12 repelling beads joined by 18 springs

Classical beads a to l move in three dimensions. Each of the springs ab, ai, ak, bc, bh, cd, ck, de, dl, ef, eh, fg, fl, gh, gi, ij, jk, jl has the energy r²/2, and each of the 66 pairs of beads adds 1/r, r being their distance. Springs can cross. Enclose the lowest energy E₀.

Bounds are rounded outwards (lower ones down, upper ones up), the best c down, and energies in other dimensions up. Gaps come from the printed bounds.

For any w > 0, 1/r ≥ m(w) − wr²/2 with m = (3/2)w^(1/3), and equality at w = 1/r³. Giving each pair a weight w leaves Σ m(w) plus a quadratic form in the positions, with the matrix Ω = L − L(w), where L is the springs' graph Laplacian and L(w) that of the weights. So Ω ⪰ 0 proves E₀ ≥ Σ m(w).

Equal weights. The degrees are 3, 3, 3, 3, 3, 3, 3, 3, 3, 3, 3, 3, and det(λ − L) = λ(λ − 1)(λ − 3)⁴(λ − 4)(λ − 5)(λ² − 7λ + 8)². Its lowest nonzero root, 1, must cover the eigenvalue 12w of L(w), so w = 0.08333 (rounded down) and E₀ ≥ 43.24.

Paths. There are 18, 28, 20 pairs at graph distances D = 1, 2, 3. Try w = c/D³. By Cauchy–Schwarz a pair's r² is at most D times the sum of r² along a shortest path, so it loads each spring there by c/D², shared equally among such paths. The loads, divided by c, are
bh cd gi jl: 1 + 4/4 + 4/9 = 2.4444
bc dl gh ij: 1 + 3/4 + (11/3)/9 = 2.1574
ab ai ck de eh fg fl jk: 1 + 3/4 + 3/9 = 2.0833
ak ef: 1 + 2/4 + (8/3)/9 = 1.7963
Loads up to 1 keep Ω ⪰ 0, so c ≈ 0.4091. The unrounded c gives m ≈ 1.1135, 0.5568, 0.3712 and E₀ ≥ 43.05. Testing Ω directly allows c = 0.5492, for 47.49.

Free weights. E is convex in the Gram matrix of the beads, so its minimum in 11 dimensions is easy to find, and its unrounded distances give the best w, here rounded down.
pairs | D | r | w | m
ab ai ck de eh fg fl jk | 1 | 1.348 | 0.407 | 1.11162
ak ef | 1 | 1.235 | 0.53 | 1.21390
bc dl gh ij | 1 | 1.347 | 0.409 | 1.11344
bh cd gi jl | 1 | 1.470 | 0.314 | 1.01953
ac aj bk df eg el fh ik | 2 | 1.866 | 0.153 | 0.80227
ag ah be ce dk fi fj kl | 2 | 2.338 | 0.0782 | 0.64145
bd bg ch cl dj gj hi il | 2 | 2.241 | 0.0888 | 0.66921
bi cj dh gl | 2 | 2.122 | 0.104 | 0.70540
ad al bf cf ei ej gk hk | 3 | 2.844 | 0.0434 | 0.52713
ae af ek fk | 3 | 3.149 | 0.032 | 0.47622
bj ci dg hl | 3 | 2.513 | 0.0629 | 0.59654
bl cg di hj | 3 | 2.807 | 0.0452 | 0.53432
Ω has the diagonal 1.043, 1.206, 1.206, 1.206, 1.043, 1.043, 1.206, 1.206, 1.206, 1.206, 1.043, 1.206, and exact elimination finds only the positive pivots 1.04, 0.868, 0.891, 0.748, 0.657, 0.790, 0.719, 0.1, 0.01, 0.04, 0.004. So E₀ ≥ 50.223. Weights of 14 digits (0.01 s) give 50.257509, and with the best of 150 descents in 3D,
50.257509 ≤ E₀ ≤ 50.257510.

Relative to the upper bound, the gap is 14% with equal weights, 14% with paths, 5.5% with the best c and under 0.0001% with free weights. The relaxed optimum spans 3 dimensions (numerically), with Σx² = 12.9, 7.08, 7.08 along its principal axes. The best energies found in 1D (71.5452) and in 2D (53.5417) obey the same bound.